Critical couplings of the finite-range well (1 − r²)³/r, from Birman–Schwinger traces

In the continuum in three dimensions, H = −∇² − g v(r) (ħ = 1, mass ½), with v(r) = (1 − r²)³/r for r < 1 and v = 0 beyond. Bound states with ℓ = 0 appear at couplings g₁ < g₂ < …. Bound the first two from the sums Tₙ = Σⱼ gⱼ⁻ⁿ, then repeat for ℓ = 1 and for ℓ = 2.

Bounds are rounded outwards (lower ones down, upper ones up). Percentages come from the printed numbers.

At zero energy the radial function is f, with f″ + 2f′/r = −g v f and f(0) = 1. It joins 1/r at r = 1 when the Jost function D(g) = f(1) + f′(1) vanishes. In f = Σ(−g)ⁿfₙ, with f₀ = 1, the step from v fₙ to fₙ₊₁ turns r^p into r^(p+2)/((p + 2)(p + 3)). With D = Σ(−g)ⁿdₙ, so that dₙ₊₁ = ∫₀¹ r v fₙ dr:

v f₀ = 1/r − 3r + 3r³ − r⁵
f₁ = r/2 − r³/4 + r⁵/10 − r⁷/56
d₁ = 1 − 1 + 3/5 − 1/7 = 16/35 ≈ 0.4571429
v f₁ = 1/2 − 7r²/4 + 47r⁴/20 − 439r⁶/280 + 169r⁸/280 − 43r¹⁰/280 + r¹²/56
f₂ = r²/12 − 7r⁴/80 + 47r⁶/840 − 439r⁸/20160 + 169r¹⁰/30800 − 43r¹²/43680 + r¹⁴/11760
d₂ = 1/4 − 7/16 + 47/120 − 439/2240 + 169/2800 − 43/3360 + 1/784 = 13411/235200 ≈ 0.05701956
d₃ ≈ 0.003271167, d₄ ≈ 0.0001075463, d₅ ≈ 2.289706×10⁻⁶, d₆ ≈ 3.412957×10⁻⁸

Decimals are shown rounded, and later steps use unrounded values. D is the determinant Π(1 − g/gⱼ) of a positive kernel, so T₁ = d₁, T₂ = d₁T₁ − 2d₂, and so on by Newton's identities:

T₂ = 256/1225 − 13411/117600 = 319/3360 ≈ 0.09494048
T₃ = 319/7350 − 13411/514500 + 300141766963/30584577523500 ≈ 0.02714878
T₄ ≈ 0.0124108697 − 0.0054134640 + 0.0014953906 − 0.0004301853 ≈ 0.008062611
T₅ ≈ 0.002410604, T₆ ≈ 0.0007217037

Positivity means Tₙ^(−1/n) < g₁ < Tₙ₋₁/Tₙ. By Bonferroni's inequalities, the first zero of D cut off at order n is a lower bound for odd n and an upper one for even n. A validated node count gives 3.33897908 < g₁ < 3.33897909, and brackets give each printed bound's relative error, from the middle of that interval.

n | Tₙ^(−1/n) | Tₙ₋₁/Tₙ | zero at order n
1 | 2.18 (35%) | none | 2.18 (35%)
2 | 3.245 (2.8%) | 4.82 (44%) | none
3 | 3.327 (0.36%) | 3.50 (4.8%) | 3.272 (2.0%)
4 | 3.3371 (0.056%) | 3.368 (0.87%) | 3.3444 (0.16%)
5 | 3.33868 (0.0090%) | 3.3447 (0.17%) | 3.33871 (0.0081%)
6 | 3.338926 (0.0016%) | 3.3402 (0.037%) | 3.3389890 (0.00030%)

Four traces also define a 2×2 Ritz problem, (T₁ − gT₂)(T₃ − gT₄) = (T₂ − gT₃)², or g² − 39.00629g + 119.5683 = 0. Its roots G₁ ≈ 3.3537 and G₂ ≈ 35.653 give g₁ ≤ 3.354, 1.9 times closer than T₃/T₄, and g₂ ≤ 35.7. Taking G₂⁻⁴ ≈ 6.19×10⁻⁷ out of T₄ raises that trace's bound from 3.337191 to g₁ ≥ 3.337255, which removes 3.6% of its error. Taking G₁⁻² ≈ 0.088910 out of T₂ gives g₂ ≥ 12.8, which is 18% below the node count's g₂ ≈ 15.656.

For ℓ = 1, the divisor is (p + 2)(p + 5) and D = f(1) + f′(1)/3:
v f₀ = 1/r − 3r + 3r³ − r⁵
f₁ = r/4 − r³/6 + 3r⁵/40 − r⁷/70
d₁ = 1/3 − 1/3 + 1/5 − 1/21 = 16/105 ≈ 0.1523810
v f₁ = 1/4 − 11r²/12 + 53r⁴/40 − 277r⁶/280 + 73r⁸/168 − 33r¹⁰/280 + r¹²/70
f₂ = r²/40 − 11r⁴/336 + 53r⁶/2160 − 277r⁸/24640 + 73r¹⁰/21840 − 11r¹²/16800 + r¹⁴/16660
d₂ = 1/24 − 11/144 + 53/720 − 277/6720 + 73/5040 − 11/3360 + 1/2940 = 1301/141120 ≈ 0.009219104
d₃ ≈ 0.0003076791, d₄ ≈ 6.560467×10⁻⁶
T₂ = 256/11025 − 1301/70560 = 241/50400 ≈ 0.004781746
T₃ = 241/330750 − 1301/926100 + 1439766005539/1559813453698500 ≈ 0.0002468684
T₄ ≈ 0.000037618046 − 0.000044083415 + 0.000046884435 − 0.000026241867 ≈ 0.00001417720
Then g² − 143.0944g + 2154.427 = 0, so 16.29 ≤ g₁ ≤ 17.10 and, from T₃, 27.7 ≤ g₂ ≤ 126.0.

For ℓ = 2, the divisor is (p + 2)(p + 7) and D = f(1) + f′(1)/5:
v f₀ = 1/r − 3r + 3r³ − r⁵
f₁ = r/6 − r³/8 + 3r⁵/50 − r⁷/84
d₁ = 1/5 − 1/5 + 3/25 − 1/35 = 16/175 ≈ 0.09142857
v f₁ = 1/6 − 5r²/8 + 187r⁴/200 − 1027r⁶/1400 + 477r⁸/1400 − 67r¹⁰/700 + r¹²/84
f₂ = r²/84 − 5r⁴/288 + 17r⁶/1200 − 79r⁸/11200 + 159r¹⁰/70000 − 67r¹²/142800 + r¹⁴/22344
d₂ = 1/60 − 1/32 + 187/6000 − 1027/56000 + 477/70000 − 67/42000 + 1/5880 = 7121/1960000 ≈ 0.003633163
d₃ ≈ 0.00008495633, d₄ ≈ 1.331812×10⁻⁶
T₂ = 256/30625 − 7121/980000 = 153/140000 ≈ 0.001092857
T₃ = 153/1531250 − 7121/21437500 + 733626003661/2878443630562500 ≈ 0.00002261242
T₄ ≈ 2.0674216×10⁻⁶ − 3.9705284×10⁻⁶ + 7.7674357×10⁻⁶ − 5.3272476×10⁻⁶ ≈ 5.370813×10⁻⁷
Then g² − 322.5171g + 11543.94 = 0, so 36.94 ≤ g₁ ≤ 41.1 and, from T₃, 49.7 ≤ g₂ ≤ 282.

In these two cases node counts give g₁ ≈ 16.451 and 37.925, and g₂ ≈ 38.227 and 68.985, so g₂/g₁ goes from 4.69 to 2.32 and 1.82. Bargmann's 1/T₁ now falls short of g₁ by 60% and 71%, and T₂^(−1/2) by 12% and 20%. Since 35.7 < 36.94, the second ℓ = 0 level binds before the first ℓ = 2 level.